Seven neutrons in the 0j15/2 shell with a Gaussian force: bounds on the lowest I = 45/2 level

Seven neutrons occupy one j = 15/2 orbit, a finite basis of 16 states. In MeV,
H = −2 n₀ − 1.48 n₂ − 0.81 n₄ − 0.36 n₆ − 0.07 n₈ + 0.16 n₁₀ + 0.43 n₁₂ + 0.94 n₁₄,
where n_J counts the pairs of angular momentum J = 0, 2, …, 14. The pair energies come, scaled and rounded, from an attraction ∝ exp(−r²/μ²) in even partial waves, and a repulsion half as strong in odd ones, with μ = 1.5 in units of the oscillator length. Bound E, the lowest of the seven levels with total spin I = 45/2.

Bounds are rounded outwards (lower ones down, upper ones up), and the certificate's collected terms down. Gaps and percentages come from the printed numbers.

⟨H⟩ depends only on the mean n_J ≥ 0, so minimizing it under any conditions that every state obeys bounds E from below. There are 7·6/2 = 21 pairs, so E ≥ 21·(−2) = −42. Written as a sum over pairs, I² fixes X = 6 n₂ + 20 n₄ + 42 n₆ + 72 n₈ + 110 n₁₀ + 156 n₁₂ + 210 n₁₄ at I(I + 1) + 7·5·j(j + 1) = 2115/4 + 8925/4 = 2760. These sum rules give −3.36, at n₀ = 55/7 and n₁₄ = 92/7.

The square of the rank-k multipole operator (k = 2, …, 15) can't be negative. Recoupled into pairs, it is G_k = 7 + 2 Σ R_k(J) n_J ≥ 0, with R_k(J) = −16{15/2 15/2 J; 15/2 15/2 k} (a 6j symbol). With v particles unpaired (the seniority), the quasi-spin Casimir gives n₀ = (7 − v)(11 − v)/32. The levels divide into 2 with v = 5 and 5 with v = 7, so n₀ ≤ 3/8.

Of these 15 inequalities the minimum violates eight. Each step imposes the violated one that raises the bound most. Only the closest runners-up are named, and bounds come from the unrounded minima.
1. G₃ = 7 − (881790 n₀ + 642694 n₂ + 194470 n₄ − 236642 n₆ − 400722 n₈ − 164970 n₁₀ + 294294 n₁₂ + 248430 n₁₄)/440895 is −16.1 there. Imposing G₃ ≥ 0 gives E ≥ 2.79, at n₀ ≈ 3.47, n₈ ≈ 6.67 and n₁₄ ≈ 10.86. In its place, G₁₅ (which was −8.7) would give 0.80, n₀ ≤ 3/8 would give −0.01 and G₇ (which was −13) would give −0.53.
2. G₅ = 7 − (25194 n₀ + 9386 n₂ − 8758 n₄ − 7462 n₆ + 6738 n₈ + 4914 n₁₀ − 9438 n₁₂ + 11154 n₁₄)/12597 is −13.1 there. Imposing G₅ ≥ 0 gives E ≥ 3.63, at n₀ ≈ 2.09, n₁₀ ≈ 8.99, n₁₂ ≈ 5.79 and n₁₄ ≈ 4.13. In its place, n₀ ≤ 3/8 would give 3.61, G₁₁ (which was −1.3) would give 2.90 and G₁₃ (which was −3.3) would give 2.82.
3. Imposing n₀ ≤ 3/8 gives E ≥ 4.03, at n₀ = 3/8, n₂ ≈ 2.34, n₁₀ ≈ 8.47, n₁₂ ≈ 4.58 and n₁₄ ≈ 5.24. In its place, G₁₁ (which was −3.5) would give 3.81.
4. G₁₀ = 7 + (1560090 n₀ − 747270 n₂ + 527850 n₄ − 449190 n₆ + 474810 n₈ − 515014 n₁₀ − 244902 n₁₂ − 12054 n₁₄)/780045 is −1.60 there. Imposing G₁₀ ≥ 0 gives E ≥ 4.07, at n₀ = 3/8, n₂ ≈ 2.348, n₈ ≈ 1.046, n₁₀ ≈ 6.863, n₁₂ ≈ 4.843 and n₁₄ ≈ 5.525.
Now all 15 hold. For a certificate, subtract the conditions with rounded multipliers, collect terms, and give all 21 pairs the lowest coefficient:
H ≥ H − 0.2801 G₃ − 0.05921 G₅ − 0.301 (3/8 − n₀) − 0.02388 G₁₀ − 0.01057 (X − 2760)
≥ 26.5179 − 1.0682 n₀ − 1.0682 n₂ − 0.9552 n₄ − 0.9757 n₆ − 1.0685 n₈ − 1.0687 n₁₀ − 1.0689 n₁₂ − 1.0691 n₁₄
≥ 26.5179 − 21·1.0691 ≥ 4.06. The unrounded certificate, which isn't printed, proves the stronger 4.07.
Leaving out one group at a time, the linear program falls to −0.01 without the odd-rank G_k, to 3.82 without seniority and to 4.03 without the even-rank G_k.

Trial states in this sector bound E from above. One of greatest G₂, with n_J ≈ 0.07, 0.90, 1.25, 2.13, 2.34, 3.04, 4.23, 7.04, gives E ≤ 5.50. The best I = 45/2 vector in 28 determinants (7 ms), with n_J ≈ 0.20, 0.97, 0.79, 1.47, 2.60, 3.68, 5.28, 6.00, gives E ≤ 5.32. The best vector's excess of 1.26 MeV over 4.06 comes from the certificate's terms (multiplier times value in the unrounded state), led by 0.2801·2.46 for G₃ (55%), 0.05921·3.11 for G₅ (15%), 0.0934·1.47 for n₆ (11%), 0.1139·0.788 for n₄ (7%) and 0.02388·3.56 for G₁₀ (7%).

For O of the form a†a†a† (T1) or a†a†a (T2), the three-body terms of O†O + OO† ≥ 0 cancel, which leaves 40 matrix conditions on the n_J, of size ≤ 8. Step 4 violates 19, above all T2 at rank 5/2. That one implies 89 n₀ − 44 n₂ + 67 n₄ + 51 n₆ + 76 n₈ − 37 n₁₀ + 24 n₁₂ − 24 n₁₄ ≥ 0, where step 4 has −261, and this cut alone gives 4.14. With all 40, a minimum (uncertified) has n_J ≈ 0.38, 1.44, 0.60, 0.83, 2.16, 4.26, 5.59, 5.75.
conditions | E ≥ | gap | time
sum rules | −3.36 | 295% | <1 ms
linear program | 4.07 | 43% | 1 ms
+ T1 | 4.31 | 34% | 20 ms
+ T2 | 4.68 | 22% | 60 ms
Gaps to the upper bound are shares of the 2.94 MeV spread of the pair energies. So 4.68 ≤ E ≤ 5.32 MeV, with the lower bound from the T2 row, whose own certificate isn't printed.

Nearby spins have these numbers of levels, two lower bounds and upper bound.
I | levels | linear program | + T1, T2 | E ≤
37/2 | 14 | 2.29 | 2.92 | 3.32
39/2 | 14 | 2.52 | 3.04 | 3.33
41/2 | 10 | 3.14 | 3.76 | 4.27
43/2 | 9 | 3.59 | 4.21 | 4.52
45/2 | 7 | 4.07 | 4.68 | 5.32
47/2 | 6 | 4.57 | 5.17 | 5.47
49/2 | 4 | 5.08 | 5.69 | 6.32
51/2 | 4 | 5.62 | 6.22 | 6.50
A further trial vector, of unrestricted spin, puts the ground state at or below −0.45. Run on all 31 possible spins, listed or not, the linear program leaves I ≤ 19/2 for it, the least bound among the rest being −0.43 at I = 21/2. Adding T1 and T2 leaves I ≤ 15/2, the least bound among the rest being −0.43 at I = 21/2, where only the linear program was run.